Foreseeing from small pieces where a 2-RDM bound needs help: 10 electrons in 9 orbitals of azomethane with its N3–C4 bond stretched to 3.20 Å

Azomethane (C₂H₆N₂, SMILES C/N=N/C, with its heavy atoms numbered from the left), with its N3–C4 bond stretched from 1.43 to 3.20 Å. Bond lengths in Å: N2–N3 1.25; C4–H8 1.09. We keep 10 electrons in 9 localized RHF/6-31G orbitals, and freeze the other 22. Filled in the mean field: 1 = σ(N2–N3), 2 = sp(N3), 3 = σ(C4–H8), 4 = π(N2–N3), 5 = σ(N3–C4). Empty: 6 = σ*(N3–C4), 7 = π*(N2–N3), 8 = σ*(C4–H8), 9 = σ*(N2–N3).

H = Σ h_pq E_pq + ½ Σ (pq|rs)(E_pq E_rs − δ_qr E_ps), where E_pq = a_p†a_q + b_p†b_q, and a and b annihilate up and down electrons. Our bounds are for this finite model, defined by these rounded integrals, with h_pq = h_qp, (pq|rs) = (qp|rs) = (rs|pq) and all others zero. Repulsion integrals under 12 were replaced by their mean field. All energies are in millihartree.
h11 = −5159, h22 = −4494, h33 = −2778, h44 = −3958, h55 = −3509, h66 = −3299, h77 = −3823, h88 = −1890, h99 = −3745, h12 = −231, h13 = −1, h15 = −3, h19 = 384, h23 = −3, h25 = −48, h26 = −53, h29 = 92, h34 = −1, h35 = −18, h36 = 24, h38 = −87, h47 = 485, h56 = −810, h58 = 13, h68 = 104, h69 = 10, h78 = 2
(11|11) = 861, (11|22) = 497, (11|33) = 139, (11|44) = 584, (11|55) = 394, (11|66) = 365, (11|77) = 596, (11|88) = 138, (11|99) = 771, (22|22) = 764, (22|33) = 158, (22|44) = 459, (22|55) = 443, (22|66) = 390, (22|77) = 514, (22|88) = 155, (22|99) = 532, (33|33) = 687, (33|44) = 137, (33|55) = 273, (33|66) = 335, (33|77) = 139, (33|88) = 633, (33|99) = 140, (44|44) = 519, (44|55) = 337, (44|66) = 316, (44|77) = 538, (44|88) = 136, (44|99) = 566, (55|55) = 405, (55|66) = 394, (55|77) = 358, (55|88) = 267, (55|99) = 391, (66|66) = 419, (66|77) = 337, (66|88) = 329, (66|99) = 368, (77|77) = 580, (77|88) = 137, (77|99) = 601, (88|88) = 633, (88|99) = 139, (99|99) = 751
(12|12) = 15, (14|14) = 61, (15|15) = 24, (16|16) = 14, (17|17) = 27, (19|19) = 189, (24|24) = 47, (25|25) = 61, (26|26) = 47, (27|27) = 68, (29|29) = 47, (35|35) = 15, (36|36) = 23, (38|38) = 157, (47|47) = 180, (49|49) = 29, (56|56) = 185, (59|59) = 17, (68|68) = 17, (69|69) = 19, (79|79) = 41
(11|12) = 13, (11|29) = −71, (11|56) = 181, (11|58) = −12, (11|68) = −14, (22|19) = −133, (22|29) = 65, (22|47) = −174, (22|56) = 216, (22|58) = −13, (22|68) = −15, (33|26) = 12, (33|47) = −14, (33|56) = −138, (33|58) = 26, (44|29) = −35, (44|56) = 139, (55|12) = 14, (55|19) = −76, (55|25) = 15, (55|26) = 14, (55|35) = 13, (55|36) = −12, (55|38) = 44, (55|47) = −82, (55|56) = 64, (66|19) = −52, (66|25) = 12, (66|26) = 14, (66|35) = 12, (66|38) = 70, (66|47) = −55, (77|29) = −28, (77|56) = 157, (77|68) = −12, (88|26) = 12, (88|35) = −12, (88|38) = −19, (88|47) = −13, (88|56) = −134, (88|58) = 23, (99|29) = −49, (99|56) = 182, (99|58) = −12, (99|68) = −14
(12|19) = −29, (12|29) = −16, (12|47) = −21, (12|56) = 13, (14|24) = 22, (14|27) = −32, (14|79) = 45, (15|16) = 15, (15|25) = 22, (15|26) = 20, (15|59) = −17, (15|69) = −19, (16|25) = 16, (16|26) = 14, (16|59) = −15, (16|69) = −12, (17|24) = −16, (17|27) = 13, (17|49) = 27, (19|29) = −23, (19|47) = 142, (19|56) = −62, (24|27) = −55, (24|49) = −14, (24|79) = 14, (25|26) = 53, (25|59) = −14, (25|69) = −15, (26|59) = −12, (26|69) = −14, (27|79) = −23, (29|47) = −29, (35|36) = −18, (35|38) = 15, (35|68) = −12, (36|68) = 16, (38|56) = −42, (47|56) = −61, (59|69) = 15

We want to raise a lower bound on the energy E of the lowest singlet. In a large molecule, trying every condition would be too slow. Can small pieces of it, as in the method of increments, tell us which to add? The variational 2-RDM (two-electron reduced density matrix) lower bound, or bootstrap, is a semidefinite program. Its unknowns are the one- and two-body moments (expectation values), and it minimizes ⟨H⟩ under conditions that the true state meets. The moments that it finds, the minimizer, need not be those of any state. They can be taken real, and averaged over spin rotations. We start with the sum rules ⟨N⟩ = 10, ⟨E_pq N⟩ = 10⟨E_pq⟩ and ⟨S²⟩ = 0, and with ⟨O†O⟩ ≥ 0 for every O that removes two electrons (the P condition), adds two (Q) or moves one (G). At each step we try several further conditions, and keep the cheapest that gains at least three quarters as much as the best.

For orbital 1, say, α1 = a1†a1, β1 = b1†b1, α1′ = 1 − α1, n1 = E11, m1 = 2 − n1, S1 is its spin, and z1, s1 and d1 project on zero, single and double occupation. A configuration lists the number of electrons in each orbital. The upper bound comes from a truncated configuration-interaction (CI) trial state, here multireference CISD (up to two electrons moved from 222220000, 222202000 or 222020200), at −23516.176. Its main configurations, with their weights rounded down, are 222220000 75.4%, 222202000 16.9%, 222020200 2.8%, 222211000 0.79%, 122120101 0.76%, 222002200 0.65%. We build several such states with the help of full CI, which is affordable here, and pick one with a small error. Full CI also guides the search, by showing how much is left to gain. Numbers are computed in floating point unless they are called proved. Proved bounds are rounded outwards. Unproved energies and gains can be off by 1 in their last digit, as we round them so that they add up. Working uses the printed numbers, an expectation value given without working uses the unrounded moments, and a 0 may be a small number rounded.

We group each empty orbital with the filled one with which it has the largest exchange integral (pq|pq), which gives {1,9}, {2}, {3,8}, {4,7} and {5,6}. A piece is a few of these groups, with the other orbitals frozen at their mean-field occupations. P, Q and G are exact for two electrons or two holes, so the error starts with pairs of groups. We compare them with the lowest singlet of each such piece that has two to four empty orbitals.
piece | filled orbitals | largest integral that excites both | gap
{1,3,8,9} | σ(N2–N3) and σ(C4–H8) | none | 0.000
{1,4,7,9} | σ(N2–N3) and π(N2–N3) | (19|47) = 142 | 1.772
{1,5,6,9} | σ(N2–N3) and σ(N3–C4) | (19|56) = −62 | 1.602
{3,4,7,8} | σ(C4–H8) and π(N2–N3) | none | 0.031
{3,5,6,8} | σ(C4–H8) and σ(N3–C4) | (38|56) = −42 | 1.742
{4,5,6,7} | π(N2–N3) and σ(N3–C4) | (47|56) = −61 | 1.614
If these errors simply added, the whole bound's would be 6.761.

Step 1. P, Q and G give −23531.348, which leaves a gap of 15.172. We show a few of the moments, rounded, in units of 10⁻⁴. We mostly pick ones that differ a lot from the trial state's, or that a test below depends on.
moment | meaning | trial state | minimizer
z1 | σ(N2–N3) empty | 39 | 72
m3n6 | holes in σ(C4–H8) times electrons in σ*(N3–C4) | 75 | 231
m3n7 | holes in σ(C4–H8) times electrons in π*(N2–N3) | 11 | 325
m3n8 | holes in σ(C4–H8) times electrons in σ*(C4–H8) | 310 | 421
n7n8 | electrons in π*(N2–N3) times electrons in σ*(C4–H8) | 11 | 338
S1·S7 | spin correlation of σ(N2–N3) and π*(N2–N3) | 23 | 45
E91E74 | electrons from σ(N2–N3) to σ*(N2–N3) and from π(N2–N3) to π*(N2–N3) | −1757 | −1986
Against the trial state, the minimizer changes the terms of H that move no electrons by +22.02. Among the others, it saves most on moving two electrons from σ(N2–N3) and π(N2–N3) to π*(N2–N3) and σ*(N2–N3) (−7.24), then two electrons from π(N2–N3) and σ(N3–C4) to σ*(N3–C4) and π*(N2–N3) (−6.89), then a pair from σ(N2–N3) to σ*(N2–N3) (−4.56).
With K = n6 + n7 + n8 + n9 electrons excited, ⟨K(K − 1)⟩/⟨K⟩ would be 1 for double excitations alone. It is 1.18 in the trial state and 1.55 in the minimizer, whose excitations come in larger bunches.

To find the numbered tests, we scan thousands of simple inequalities at the minimizer, and pick a few that it breaks, favouring short ones with a large estimated gain.

(1) The spin of π*(N2–N3) can couple to σ(N2–N3) only while that holds one electron, and S1·S7 is −¾ in a singlet and ¼ in a triplet. So S1·S7 ≤ ¼ s1.
⟨¼ s1 − S1·S7⟩ = ¼(98) − 45 = −20.5, which is impossible. The trial state gives 5.2.

(2) An odd number of electrons in σ(C4–H8), σ*(N3–C4) and σ*(C4–H8) leaves a net spin. With Y = m3 − n6 − n8 + 1 and T = S3 − S6 − S8, Y + 2Tz is odd, so its square is at least 1, and averaging over rotations gives 3Y² + 4T² ≥ 3.
⟨Y²⟩ = ⟨1 + 3 m3 − n6 − n8 + 2 z3 + 2 d6 + 2 d8 − 2 m3n6 − 2 m3n8 + 2 n6n8⟩ = 10000 + 3(224) − 3901 − 228 + 2(102) + 2(1853) + 2(100) − 2(231) − 2(421) + 2(154) = 9657
⟨T²⟩ = ⟨¾ s3 + ¾ s6 + ¾ s8 − 2 S3·S6 − 2 S3·S8 + 2 S6·S8⟩ = ¾(19) + ¾(196) + ¾(28) − 2(17) − 2(−10) + 2(−25) ≈ 118
⟨3Y² + 4T² − 3⟩ = 3(9657) + 4(118) − 30000 = −557, which is impossible. The trial state gives 102.

Erdahl's T1 condition is ⟨O†O + OO†⟩ ≥ 0 for any sum O of products of three annihilators. The three-body terms cancel. T2 is like T1, but for products of a creator followed by two annihilators. Braces limit O to some orbitals. Doublet or quartet limits O to that spin. We can ask that a few orbitals have a positive reduced density matrix, with only the electron numbers and spins that the other orbitals can complete. Its higher moments are new unknowns, shared with any other condition on those orbitals.
A condition's cost is its number of Lagrange multipliers: one for an equation or inequality, and r(r + 1)/2 for each spin block with r rows, which makes 10044 for P, Q and G. Its gain is the rise in the bound when we add it and solve again. Its gain in its piece is defined in the same way, for the piece made of its own orbitals, with the conditions kept so far that lie there.
condition | cost | gain in its piece | gain
T1 on {1,3,8,9} | 220 | 0.000 | 0.009
T1 on {1,4,7,9} | 220 | 1.239 | 0.722
T1 on {1,5,6,9} | 220 | 1.571 | 0.576
quartet T2 on {3,4,7,8} | 300 | 0.017 | 0.021
density matrix of {3,5,6,8} | 945 | 1.742 | 1.558
density matrix of {4,5,6,7} | 945 | 1.614 | 0.659
We keep the density matrix of {3,5,6,8}, and the gap falls to 13.614.

Step 2.
moment | meaning | trial state | minimizer
z1 | σ(N2–N3) empty | 39 | 71
m1m5 | holes in σ(N2–N3) times holes in σ(N3–C4) | 77 | 257
n6n7 | electrons in σ*(N3–C4) times electrons in π*(N2–N3) | 358 | 856
n7n8 | electrons in π*(N2–N3) times electrons in σ*(C4–H8) | 11 | 313
E91E74 | electrons from σ(N2–N3) to σ*(N2–N3) and from π(N2–N3) to π*(N2–N3) | −1757 | −1987
⟨K(K − 1)⟩/⟨K⟩ is 1.58, against 1.18 in the trial state.

The negative eigenvalues of the whole T1 matrix, over spin orbitals, add up to −3485 in those units, with most weight on products of the orbitals 456 (10%), 169 (7%), 378 (5%) and 457 (5%). Those of T2 add up to −18210, led by 7†48 (3%), 7†56 (2%), 6†56 (2%) and 5†56 (2%).

(3) An odd number of electrons in σ(N2–N3), σ(N3–C4) and σ*(N2–N3) leaves a net spin. With Y = m1 − m5 − n9 + 1 and T = S1 + S5 + S9, Y + 2Tz is odd, so 3Y² + 4T² ≥ 3.
⟨Y²⟩ = ⟨1 + 3 m1 − m5 − n9 + 2 z1 + 2 z5 + 2 d9 − 2 m1m5 − 2 m1n9 + 2 m5n9⟩ = 10000 + 3(244) − 3828 − 257 + 2(71) + 2(1826) + 2(83) − 2(257) − 2(389) + 2(170) = 9655
⟨T²⟩ = ⟨¾ s1 + ¾ s5 + ¾ s9 + 2 S1·S5 + 2 S1·S9 + 2 S5·S9⟩ = ¾(101) + ¾(176) + ¾(91) + 2(−16) + 2(−59) + 2(4) = 134
⟨3Y² + 4T² − 3⟩ = 3(9655) + 4(134) − 30000 = −499, which is impossible. The trial state gives 224.

(4) W = 3 S1·S9 − 5 S1·S7 vanishes unless σ(N2–N3) has an unpaired electron. If only orbital 9 has one too, W ≥ −9/4, and if only 7 has, W ≥ −5/4. If both have, W is −½ in the quartet and −3 or 4 in the doublets. So W ≥ −3 s1.
⟨3 s1 + 3 S1·S9 − 5 S1·S7⟩ = 3(101) + 3(−59) − 5(47) = −109, which is impossible. The trial state gives 48.

T2′ extends T2 by letting each of its two squares add its own single annihilators, on any of the same orbitals, to O.
condition | cost | gain in its piece | gain
T1 on {1,4,7,9} | 220 | 1.239 | 0.711
quartet T2 on {1,3,8,9} | 300 | 0.000 | 0.018
quartet T2 on {3,5,6,8} | 300 | 0.000 | 0.000
quartet T2 on {4,5,6,7} | 300 | 0.866 | 0.311
T1 on {2,3,4,7,8} | 875 | 0.017 | 0.181
T2′ on {1,5,6,9} | 2928 | 1.600 | 0.894
T2′ on {3,4,7,8} | 2928 | 0.031 | 0.061
We keep T1 on {1,4,7,9}, and the gap falls to 12.903.

Step 3.
moment | meaning | trial state | minimizer
m4n8 | holes in π(N2–N3) times electrons in σ*(C4–H8) | 11 | 306
n7n8 | electrons in π*(N2–N3) times electrons in σ*(C4–H8) | 11 | 322
E86m4 | an electron from σ*(N3–C4) to σ*(C4–H8), times holes in π(N2–N3) | −12 | 360
E64E75 | electrons from π(N2–N3) to σ*(N3–C4) and from σ(N3–C4) to π*(N2–N3) | −259 | −793
E91E74 | electrons from σ(N2–N3) to σ*(N2–N3) and from π(N2–N3) to π*(N2–N3) | −1757 | −1980
⟨K(K − 1)⟩/⟨K⟩ is 1.55, against 1.18 in the trial state.

(5) This tests the amplitude for moving a pair from π(N2–N3) to π*(N2–N3) with the T1 operators u = a4b4a8, v = a7b7a8 and w = a4b4a6, writing (u,v) for ⟨u†v + vu†⟩.
(u,u) = ⟨α4β4α8 + α4′β4′α8′⟩ = ⟨½ n8 + z4 − ½ m4n8⟩ = ½(210) + 397 − ½(306) = 349
(v,v) = ⟨α7β7α8 + α7′β7′α8′⟩ = ⟨1 − n7 − ½ n8 + d7 + ½ n7n8⟩ = 10000 − 1066 − ½(210) + 430 + ½(322) = 9420
(w,w) = ⟨α4β4α6 + α4′β4′α6′⟩ = ⟨½ n6 + z4 − ½ m4n6⟩ = ½(3872) + 397 − ½(550) = 2058
(u,v) = ⟨a7†b7†b4a4⟩ = ⟨½ E74²⟩ = ½(−3760) = −1880
(u,w) = ⟨a8†a6 − a8†a6α4′ − a8†a6β4′⟩ = ⟨½ E86 − ½ E86m4⟩ = ½(−206) − ½(360) = −283
(v,w) = 0
For O = 10u + 2v + w, (O,O) = 100(349) + 4(9420) + 2058 + 40(−1880) + 20(−283) + 4(0) = −6222, which is impossible. The trial state gives 8576.

From here on, if no candidate gains much, we also try T2′ on one or two pieces of three groups, which we pick by an estimate on the whole molecule.
condition | cost | gain in its piece | gain
T1 on {4,5,6,7} | 220 | 0.866 | 0.093
quartet T2 on {3,5,6,8} | 300 | 0.000 | 0.000
T1 on {2,3,4,7,8} | 875 | 0.017 | 0.272
density matrix of {1,5,6,9} | 945 | 1.602 | 0.667
density matrix of {3,4,7,8} | 945 | 0.031 | 0.340
T2′ on {1,3,8,9} | 2928 | 0.000 | 0.033
T2′ on {1,5,6,9} | 2928 | 1.600 | 0.506
quartet T2 on {1,3,4,7,8,9} | 4095 | 0.020 | 0.457
T2′ on {1,2,4,7,9} | 10455 | 2.572 | 3.401
T2′ on {1,2,5,6,9} | 10455 | 2.281 | 3.009
We keep T2′ on {1,2,4,7,9}, and the gap falls to 9.502.

Step 4.
moment | meaning | trial state | minimizer
m4n6 | holes in π(N2–N3) times electrons in σ*(N3–C4) | 348 | 491
m4n8 | holes in π(N2–N3) times electrons in σ*(C4–H8) | 11 | 318
n7n8 | electrons in π*(N2–N3) times electrons in σ*(C4–H8) | 11 | 320
E86m4 | an electron from σ*(N3–C4) to σ*(C4–H8), times holes in π(N2–N3) | −12 | 358
E91E74 | electrons from σ(N2–N3) to σ*(N2–N3) and from π(N2–N3) to π*(N2–N3) | −1757 | −1949
Against the trial state, the minimizer changes the terms of H that move no electrons by +15.92. Among the others, it saves most on moving two electrons from σ(N2–N3) and π(N2–N3) to π*(N2–N3) and σ*(N2–N3) (−5.24), then two electrons from π(N2–N3) and σ(N3–C4) to σ*(N3–C4) and π*(N2–N3) (−4.98), then two electrons from σ(N2–N3) and σ(N3–C4) to σ*(N3–C4) and σ*(N2–N3) (−3.29).
⟨K(K − 1)⟩/⟨K⟩ is 1.50, against 1.18 in the trial state.

The negative eigenvalues of T1 add up to −3258, led by 456 (10%), 378 (6%), 169 (6%) and 448 (5%). Those of T2 add up to −14421, led by 7†48 (5%), 4†37 (2%), 6†48 (2%) and 6†46 (2%).

(6) This tests the amplitude for moving an electron from σ*(N3–C4) to σ*(C4–H8) with the T1 operators u = a4a5a6 and v = a4a5a8.
(u,u) = ⟨α4α5α6 + α4′α5′α6′⟩ = ⟨½ n6 + ¼ m4m5 − ¼ m4n6 − ¼ m5n6 + ⅓ S4·S5 + ⅓ S4·S6 + ⅓ S5·S6⟩ = ½(3809) + ¼(502) − ¼(491) − ¼(7401) + ⅓(−9) + ⅓(4) + ⅓(−96) ≈ 23.3
(v,v) = ⟨α4α5α8 + α4′α5′α8′⟩ = ⟨½ n8 + ¼ m4m5 − ¼ m4n8 − ¼ m5n8 + ⅓ S4·S5 + ⅓ S4·S8 + ⅓ S5·S8⟩ = ½(208) + ¼(502) − ¼(318) − ¼(117) + ⅓(−9) + ⅓(1) + ⅓(4) ≈ 119
(u,v) = ⟨a8†a6 − a8†a6α4′ − a8†a6α5′⟩ = ⟨½ E86 − ⅙ E86m4 − ⅙ E86m5 − ⅙ E84E46 − ⅙ E85E56⟩ = ½(−202) − ⅙(358) − ⅙(−370) − ⅙(177) − ⅙(−200) ≈ −95
For O = 2u + v, (O,O) = 4(23.3) + 119 + 4(−95) ≈ −168, which is impossible. The trial state gives 197.

condition | cost | gain in its piece | gain
T1 on {1,3,8,9} | 220 | 0.000 | 0.000
T1 on {3,4,7,8} | 220 | 0.017 | 0.069
quartet T2 on {1,5,6,9} | 300 | 1.571 | 0.292
quartet T2 on {3,5,6,8} | 300 | 0.000 | 0.000
T1 on {2,3,5,6,8} | 875 | 0.001 | 0.137
density matrix of {1,4,7,9} | 945 | 0.534 | 0.112
T2′ on {4,5,6,7} | 2928 | 1.447 | 0.226
quartet T2 on {1,4,5,6,7,9} | 4095 | 2.199 | 0.587
quartet T2 on {3,4,5,6,7,8} | 4095 | 1.257 | 0.705
T2′ on {1,2,5,6,9} | 10455 | 2.281 | 1.474
We keep T2′ on {1,2,5,6,9}, and the gap falls to 8.028.

Step 5.
moment | meaning | trial state | minimizer
m3n7 | holes in σ(C4–H8) times electrons in π*(N2–N3) | 11 | 294
m4n8 | holes in π(N2–N3) times electrons in σ*(C4–H8) | 11 | 314
n7n8 | electrons in π*(N2–N3) times electrons in σ*(C4–H8) | 11 | 318
E86n7 | an electron from σ*(N3–C4) to σ*(C4–H8), times electrons in π*(N2–N3) | −12 | 354
E74E65 | electrons from π(N2–N3) to π*(N2–N3) and from σ(N3–C4) to σ*(N3–C4) | 788 | 1215
⟨K(K − 1)⟩/⟨K⟩ is 1.40, against 1.18 in the trial state.

(7) This tests the amplitude for moving an electron from σ*(N3–C4) to σ*(C4–H8) with the T1 operators u = a3a7a8 and v = a3a6a7.
(u,u) = ⟨α3α7α8 + α3′α7′α8′⟩ = ⟨½ m3 − ¼ m3n7 − ¼ m3n8 + ¼ n7n8 + ⅓ S3·S7 + ⅓ S3·S8 + ⅓ S7·S8⟩ = ½(203) − ¼(294) − ¼(373) + ¼(318) + ⅓(−3) + ⅓(−13) + ⅓(−7) ≈ 6.6
(v,v) = ⟨α3α6α7 + α3′α6′α7′⟩ = ⟨½ m3 − ¼ m3n6 − ¼ m3n7 + ¼ n6n7 + ⅓ S3·S6 + ⅓ S3·S7 + ⅓ S6·S7⟩ = ½(203) − ¼(109) − ¼(294) + ¼(543) + ⅓(5) + ⅓(−3) + ⅓(4) = 138.5
(u,v) = ⟨a8†a6α3′ − a8†a6α7⟩ = ⟨⅙ E86m3 − ⅙ E86n7 + ⅙ E83E36 + ⅙ E76E87⟩ = ⅙(−15) − ⅙(354) + ⅙(−12) + ⅙(−209) ≈ −98
For O = 2u + v, (O,O) = 4(6.6) + 138.5 + 4(−98) ≈ −227, which is impossible. The trial state gives 159.

condition | cost | gain in its piece | gain
T1 on {1,3,8,9} | 220 | 0.000 | 0.004
quartet T2 on {3,4,7,8} | 300 | 0.017 | 0.072
T2′ on {1,5,6,9} | 2928 | 1.600 | 0.000
T2′ on {3,5,6,8} | 2928 | 0.000 | 0.000
T2′ on {4,5,6,7} | 2928 | 1.447 | 0.187
quartet T2 on {1,3,5,6,8,9} | 4095 | 1.710 | 0.140
quartet T2 on {3,4,5,6,7,8} | 4095 | 1.257 | 0.686
T2′ on {1,2,3,8,9} | 10455 | 0.000 | 0.098
T2′ on {2,3,5,6,8} | 10455 | 0.004 | 0.115
T2′ on {3,4,5,6,7,8} | 30201 | 2.285 | 1.761
We keep T2′ on {3,4,5,6,7,8}, and the gap falls to 6.267.

At five of the five steps, a condition with the largest gain in its piece also gained most in the whole. These five additions cost 52276. Leaving out each addition in turn would lose 0.073, 0.000, 1.745, 1.623 and 1.761. So T1 on {1,4,7,9} could now be dropped. For comparison, P, Q and G would leave 8.149 with all of T1 at a cost of 32490, or 3.203 with all of T2′ at a cost of 332028.

For the conditions that we kept, the Lagrange multipliers write H as a constant plus terms with nonnegative expectation values (a sum-of-squares certificate, too long to print). Rounding them and the trial state, checking in exact arithmetic and rounding the result outwards proves −23522.443 ≤ E ≤ −23516.175.
Evaluating the certificate in the trial state shows where the remaining gap is, rounded so as to add up: 0.112 in P, 0.394 in Q, 2.682 in G, 0.373 in the density matrix of {3,5,6,8}, 1.077 in T2′ on {1,2,4,7,9}, 0.723 in T2′ on {1,2,5,6,9} and 0.906 in T2′ on {3,4,5,6,7,8}. The other condition has under 0.001. Full CI gives −23518.781, so 2.605 of the gap is the trial state's own error.